A sum of squares for three coupled anharmonic coordinates

(a) A particle in three dimensions has H = −∇² + V with V = 4x⁴ + x²y²/4 + 2y⁴ + y²z²/4 + z⁴/4 + 2x² + 9y² − z²/2 (ħ²/2m = 1). E₀ is its lowest energy. Enclose E₀ between a sum of squares and a Gaussian.
(b) As in (a), with V = 4x⁴ + x²y²/2 + 2y⁴ + y²z²/4 + z⁴/4 + 2x² + 9y² − z²/2.
(c) As in (a), with V = 4x⁴ + 9x²y² + 2y⁴ + y²z²/4 + z⁴/4 + 2x² + 9y² − z²/2.

Bounds are rounded outwards (lower ones down, upper ones up). Gaps and percentages come from the rounded numbers as printed.

(a) For any real vector field W, H = ΣAᵢ†Aᵢ + U with Aᵢ = ∂ᵢ + Wᵢ and U = V + div W − |W|². So E₀ ≥ min U.

W = (x, y, z) has div W = 3 and |W|² = x² + y² + z², so
  U = 4x⁴ + x²y²/4 + 2y⁴ + y²z²/4 + z⁴/4 + x² + 8y² − 3z²/2 + 3
    = 4(x² − 7y²/32 + 1/8)² + (463/256)(y² − 96z²/463 + 284/463)² + (319/1852)(z² − 963/319)² + 2x²y² + y²z² + 6y² + 877/1276
and E₀ ≥ 877/1276 > 0.687.

W = (2x, 19y/6, z/3) has div W = 11/2 and |W|² = 4x² + 361y²/36 + z²/9, so
  U = 4x⁴ + x²y²/4 + 2y⁴ + y²z²/4 + z⁴/4 − 2x² − 37y²/36 − 11z²/18 + 11/2
    = 4(x² − 1/4)² + 2(y² + z²/16 − 37/144)² + (31/128)(z² − 35/31)² + x²y²/4 + 12076/2511
and E₀ ≥ 12076/2511 > 4.809.

Upper bound. Let ψ² be Gaussian with variances (α, β, δ) and mean 0, so that its kinetic energy is 1/(4α) + 1/(4β) + 1/(4δ). Here ⟨V⟩ = 12α² + αβ/4 + 6β² + βδ/4 + 3δ²/4 + 2α + 9β − δ/2. With α = 1/5, β = 3/20 and δ = 7/10, E₀ ≤ (5/4 + 5/3 + 5/14) + (12/25 + 3/400 + 27/200 + 21/800 + 147/400 + 2/5 + 27/20 − 7/20) = 95593/16800 < 5.691.

So 4.809 ≤ E₀ ≤ 5.691, a gap of 15% of the zero-point energy (5.88). Numerically (uncertified) E₀ ≈ 5.6321. On the same scale the lower bounds 0.687 and 4.809 miss it by 84% and 14%, and the upper by 1.0%.

(b) W = (x, y, z) has div W = 3 and |W|² = x² + y² + z², so
  U = 4x⁴ + x²y²/2 + 2y⁴ + y²z²/4 + z⁴/4 + x² + 8y² − 3z²/2 + 3
    = 4(x² − y²/16)² + (127/64)(y² − 24z²/127 + 64/127)² + (91/508)(z² − 285/91)² + x²y² + y²z² + x² + 6y² + 269/364
and E₀ ≥ 269/364 > 0.73.

W = (2x, 13y/4, z/2) has div W = 23/4 and |W|² = 4x² + 169y²/16 + z²/4, so
  U = 4x⁴ + x²y²/2 + 2y⁴ + y²z²/4 + z⁴/4 − 2x² − 25y²/16 − 3z²/4 + 23/4
    = 4(x² + y²/16 − 1/4)² + (127/64)(y² + 8z²/127 − 46/127)² + (123/508)(z² − 335/246)² + 2357/492
and E₀ ≥ 2357/492 > 4.79.

Upper bound. Here ⟨V⟩ = 12α² + αβ/2 + 6β² + βδ/4 + 3δ²/4 + 2α + 9β − δ/2. With α = 1/5, β = 3/20 and δ = 7/10, E₀ ≤ (5/4 + 5/3 + 5/14) + (12/25 + 3/200 + 27/200 + 21/800 + 147/400 + 2/5 + 27/20 − 7/20) = 95719/16800 < 5.70.

So 4.79 ≤ E₀ ≤ 5.70, a gap of 15% of the zero-point energy (5.89). Numerically (uncertified) E₀ ≈ 5.640. On the same scale the lower bounds 0.73 and 4.79 miss it by 83% and 14%, and the upper by 1.0%.

(c) W = (x, y, z) has div W = 3 and |W|² = x² + y² + z², so
  U = 4x⁴ + 9x²y² + 2y⁴ + y²z²/4 + z⁴/4 + x² + 8y² − 3z²/2 + 3
    = 4x⁴ + 2(y² − 3z²/16 + 1/2)² + (23/128)(z² − 72/23)² + 9x²y² + y²z² + x² + 6y² + 17/23
and E₀ ≥ 17/23 > 0.739.

W = (13x/6, 10y/3, z/3) has div W = 35/6 and |W|² = 169x²/36 + 100y²/9 + z²/9, so
  U = 4x⁴ + 9x²y² + 2y⁴ + y²z²/4 + z⁴/4 − 97x²/36 − 19y²/9 − 11z²/18 + 35/6
    = 4(x² + 11y²/16 − 97/288)² + (7/64)(y² + 8z²/7 − 149/126)² + (3/28)(z² − 53/36)² + 7x²y²/2 + 25891/5184
and E₀ ≥ 25891/5184 > 4.994.

Upper bound. Here ⟨V⟩ = 12α² + 9αβ + 6β² + βδ/4 + 3δ²/4 + 2α + 9β − δ/2. With α = 1/5, β = 3/20 and δ = 3/5, E₀ ≤ (5/4 + 5/3 + 5/12) + (12/25 + 27/100 + 27/200 + 9/400 + 27/100 + 2/5 + 27/20 − 3/10) = 7153/1200 < 5.961.

So 4.994 ≤ E₀ ≤ 5.961, a gap of 16% of the zero-point energy (6.12). Numerically (uncertified) E₀ ≈ 5.8694. On the same scale the lower bounds 0.739 and 4.994 miss it by 84% and 14%, and the upper by 1.5%.